Ground state of a quantum tree with seven Dirichlet ends

The wires are AB, BC, BD, BE, DF, EG, GH, GI, GJ, JK, DO, EO, FO, FO, JO, KO, KO of length 1. On each, the Hamiltonian is −d²/dx². At an end marked O, ψ = 0. At the vertices A to K, ψ is continuous and its outgoing slopes add up to zero. Bound the lowest level λ₁.

Bounds are rounded outwards (lower ones down, upper ones up), and the tabulated energies are rounded up. Gaps come from the printed bounds.

The total length is 17, and cutting AB, BC, GH or GI would isolate a part from O, so rearrangement onto an interval with one free end gives λ₁ ≥ π²/1156 ≥ 0.00853.

The torsion function w solves −w″ = 1. Its vertex values, named after the vertices, obey Σ(own − neighbour's)/ℓ = Σℓ/2, summed over a vertex's wires, of lengths ℓ:

2A − 2B = 1
−A + 4B − C − D − E = 2
−2B + 2C = 1
−2B + 6D − 2F = 3
−2B + 6E − 2G = 3
−2D + 6F = 3
−E + 4G − H − I − J = 2
−2G + 2H = 1
−2G + 2I = 1
−2G + 6J − 2K = 3
−2J + 6K = 3

So (A, B, C, D, E, F, G, H, I, J, K) = (227, 204, 227, 111, 159, 60, 204, 227, 227, 111, 60)/46.

wire | ℓ | w, with x from the first end | maximum | ∫w | ∫w²
AB | 1 | 227/46 − x²/2 | 227/46 at A | 4.768 | 22.76
BC | 1 | 102/23 + x − x²/2 | 227/46 at C | 4.768 | 22.76
BD | 1 | 102/23 − 35x/23 − x²/2 | 102/23 at B | 3.507 | 12.64
BE | 1 | 102/23 − 11x/23 − x²/2 | 102/23 at B | 4.029 | 16.31
DF | 1 | 111/46 − 14x/23 − x²/2 | 111/46 at D | 1.942 | 3.88
EG | 1 | 159/46 + 34x/23 − x²/2 | 102/23 at G | 4.029 | 16.31
GH | 1 | 102/23 + x − x²/2 | 227/46 at H | 4.768 | 22.76
GI | 1 | 102/23 + x − x²/2 | 227/46 at I | 4.768 | 22.76
GJ | 1 | 102/23 − 35x/23 − x²/2 | 102/23 at G | 3.507 | 12.64
JK | 1 | 111/46 − 14x/23 − x²/2 | 111/46 at J | 1.942 | 3.88
DO | 1 | 111/46 − 44x/23 − x²/2 | 111/46 at D | 1.290 | 2.15
EO | 1 | 159/46 − 68x/23 − x²/2 | 159/46 at E | 1.812 | 4.28
FO | 1 | 30/23 − 37x/46 − x²/2 | 30/23 at F | 0.736 | 0.68
FO | 1 | 30/23 − 37x/46 − x²/2 | 30/23 at F | 0.736 | 0.68
JO | 1 | 111/46 − 44x/23 − x²/2 | 111/46 at J | 1.290 | 2.15
KO | 1 | 30/23 − 37x/46 − x²/2 | 30/23 at K | 0.736 | 0.68
KO | 1 | 30/23 − 37x/46 − x²/2 | 30/23 at K | 0.736 | 0.68

For a positive function, the least value of −w″/w is a lower bound (Barta), so λ₁ ≥ 1/max w ≥ 0.2026. As a trial state, w gives λ₁ ≤ ∫w/∫w² ≈ 45.36/168.0, at most 0.2700.

Grounding one more vertex (ψ = 0 there) gives a lowest level of at most λ₂. The new torsion function peaks at 4.357 for A, 3.790 for B, 4.357 for C, 4.541 for D, 73/26 for E, 4.845 for F, 3.790 for G, 4.357 for H, 4.357 for I, 4.541 for J and 4.845 for K. With E grounded it has A = 73/26, B = 30/13, C = 73/26, D = 21/13, F = 27/26, G = 30/13, H = 73/26, I = 73/26, J = 21/13, K = 27/26 and peaks at A, at C, at H and at I, so Barta gives λ₂ ≥ 0.356.

The energy of w is 45.36/168.0 ≈ 0.2700, and its variance is 17/168.0 − 0.2700² ≈ 0.02829. Temple's bound is 0.2700 − 0.02829/(0.356 − 0.2700), which leaves nothing. Each further step solves −v″ = w and replaces w by v. The table gives its energy and variance, and Temple's bound both with λ₂ ≥ 0.356 and with λ₂ ≥ 0.465, which an exact count of levels proves.

step | upper | variance | lower, with 0.356 | with 0.465 | smaller gap/upper | time so far
1 | 0.2700 | 0.02829 | no bound | 0.1249 | 54% | <1 ms
2 | 0.25744 | 0.000426 | 0.2531 | 0.2553 | 0.83% | 3 ms
3 | 0.257125 | 1.09×10⁻⁵ | 0.257014 | 0.257072 | 0.021% | 6 ms
4 | 0.25711666 | 2.9×10⁻⁷ | 0.2571137 | 0.2571152 | 0.00057% | 8 ms